Closed-walk bounds for the Γ-matrix Kitaev model on the bilayer martini lattice, K = (1, 1, 1, 1)

Spins 3/2, each with five anticommuting Hermitian matrices Γ that square to 1, sit on the infinite bilayer martini lattice. Its 2D cell has eight sites (A1 to A6, B1, B2), and B1(0,−1) is B1 shifted by (0,−1) cells. Each cell's 16 bonds form four symmetry classes:
class 1, K₁ = 1: A1–A2, A1–A4, A2–A4, A3–A5, A3–A6, A5–A6 (in a layer, making triangles)
class 2, K₂ = 1: A1–B1(0,−1), A2–B1(−1,0), A3–B2(−1,0), A4–B1, A5–B2, A6–B2(0,−1) (in a layer, making three-arm stars)
class 3, K₃ = 1: A1–A6, A2–A3, A4–A5 (rungs, making dimers)
class 4, K₄ = 1: B1–B2 (rungs, making dimers)
A site uses a different Γ for each of its bonds in H = Σ K ΓᵢΓⱼ. Bound the ground-state energy per site, e, without assuming a flux sector.

Bounds are rounded outwards (lower ones down, upper ones up). Gaps come from the printed bounds.

Kitaev's mapping turns H into free Majorana fermions with conserved bond signs uᵢⱼ = −uⱼᵢ = ±1. For the best signs, e = −⟨|ε|⟩/2, averaged over the eigenvalues ε of Mᵢⱼ = iKuᵢⱼ. Row sums show |ε| ≤ 4. The moments μₙ = ⟨εⁿ⟩ count closed walks, and odd loops cancel against their reverses. Let w₁, w₂, w₃, w₄, w₅ be the mean product of iu around these loops, from −1 (π flux) to 1:
w₁: A1–A2–A3–A6, three squares a cell
w₂: A4–A5–B2–B1, three squares a cell
w₃: A1–A4–B1–B2–A5–A6, six hexagons a cell
w₄: A1–A2–A3–A6–A5–A4, three hexagons a cell
w₅: A1–A6–B2(0,−1)–A5(0,−1)–A4(0,−1)–B1(0,−1), three hexagons a cell
With ΣK² = 4 at A1 and 4 at B1,
  μ₂ = 4
  μ₄ = 28 + 3w₁ + 3w₂
  μ₆ = 461/2 + 54w₁ + 54w₂ + 9w₃ + (9/2)w₄ + (9/2)w₅
  μ₈ = 2062 + 744w₁ + 756w₂ + 228w₃ + 102w₄ + 114w₅ + 42v
where −1 ≤ v ≤ 1 averages the 21 further loops a cell that 8 steps can trace.

Cauchy–Schwarz gives e ≥ −√μ₂/2 ≥ −1.0000. An even polynomial that touches t = |ε| from above at 3/2 and 5/2 uses more:
  17775 + 15244t² − 1328t⁴ + 64t⁶ − 30720t = (2t − 3)²(2t − 5)²(79 + 32t + 4t²) ≥ 0.
Averaging gives 30720⟨|ε|⟩ ≤ 56319 − 528w₁ − 528w₂ + 576w₃ + 288w₄ + 288w₅, which is at most 58527, at w₁ = −1, w₂ = −1, w₃ = 1, w₄ = 1 and w₅ = 1. So e ≥ −19509/20480 > −0.9526.

For a trial sector, take u = 1 along each bond as listed, but −1 on A3–A5, A1–B1(0,−1), A2–B1(−1,0) and A5–B2, repeated in every cell. Then w₁ = −1, w₂ = −1, w₃ = 1, w₄ = 1 and w₅ = 1, and this sector has μ₄ = 22 and μ₆ = 281/2. Hölder's inequality gives e ≤ −√(μ₂³/μ₄)/2 ≤ −0.8528, and polynomials under |ε| of degree 8, 12 and 60 give −0.9271, −0.9446 and −0.9481. An uncertified band sum is −0.9482.

Any even polynomial above |ε| on [0, 4] bounds e from below once every loop is given its worst flux. A linear program picks one of each degree, and Sturm's theorem checks it. An entry keeps the bound of an earlier polynomial, of the same or a lower degree, where that is higher. The last two columns describe the uncertified optimum, and like the gap they use the loop relations.
degree | loop types | e ≥ | with loop relations | relative gap to −0.9481 | touches at t | w₁, w₂, w₃, w₄
2 | 0 | −1.0000 | −1.0000 | 5.5% | 2.0 | –
4 | 2 | −0.9780 | −0.9780 | 3.2% | 1.9, 4.0 | −1, −1
6 | 5 | −0.9519 | −0.9519 | 0.40% | 1.4, 2.6 | −1, −1, 1, 1
8 | 9 | −0.9506 | −0.9506 | 0.26% | 1.3, 2.6, 4.0 | −1, −1, 1, 1
10 | 25 | −0.9504 | −0.9487 | 0.063% | 1.2, 2.2, 2.8 | −1, −1, 1, 1
12 | 94 | −0.9504 | −0.9486 | 0.053% | 1.2, 2.2, 2.8, 4.0 | −1, −1, 1, 1
The 2521 loop relations at degree 12 are among the linear inequalities that follow when two loops' signs fix that of a third.

The best lower bound is the table's entry for degree 12 with loop relations, from a separate polynomial that isn't printed. So −0.9486 ≤ e ≤ −0.9481. At degree 12 with the loop relations, w₁ ≥ −0.98 would force e ≥ −0.9480, so over 99% of those squares have π flux; and w₂ ≥ −0.98 would force e ≥ −0.9480, so over 99% of those squares have π flux; and w₃ ≤ 0.98 would force e ≥ −0.9480, so over 99% of those hexagons have zero flux. Only w₁, w₂ and w₃ were tested in this way.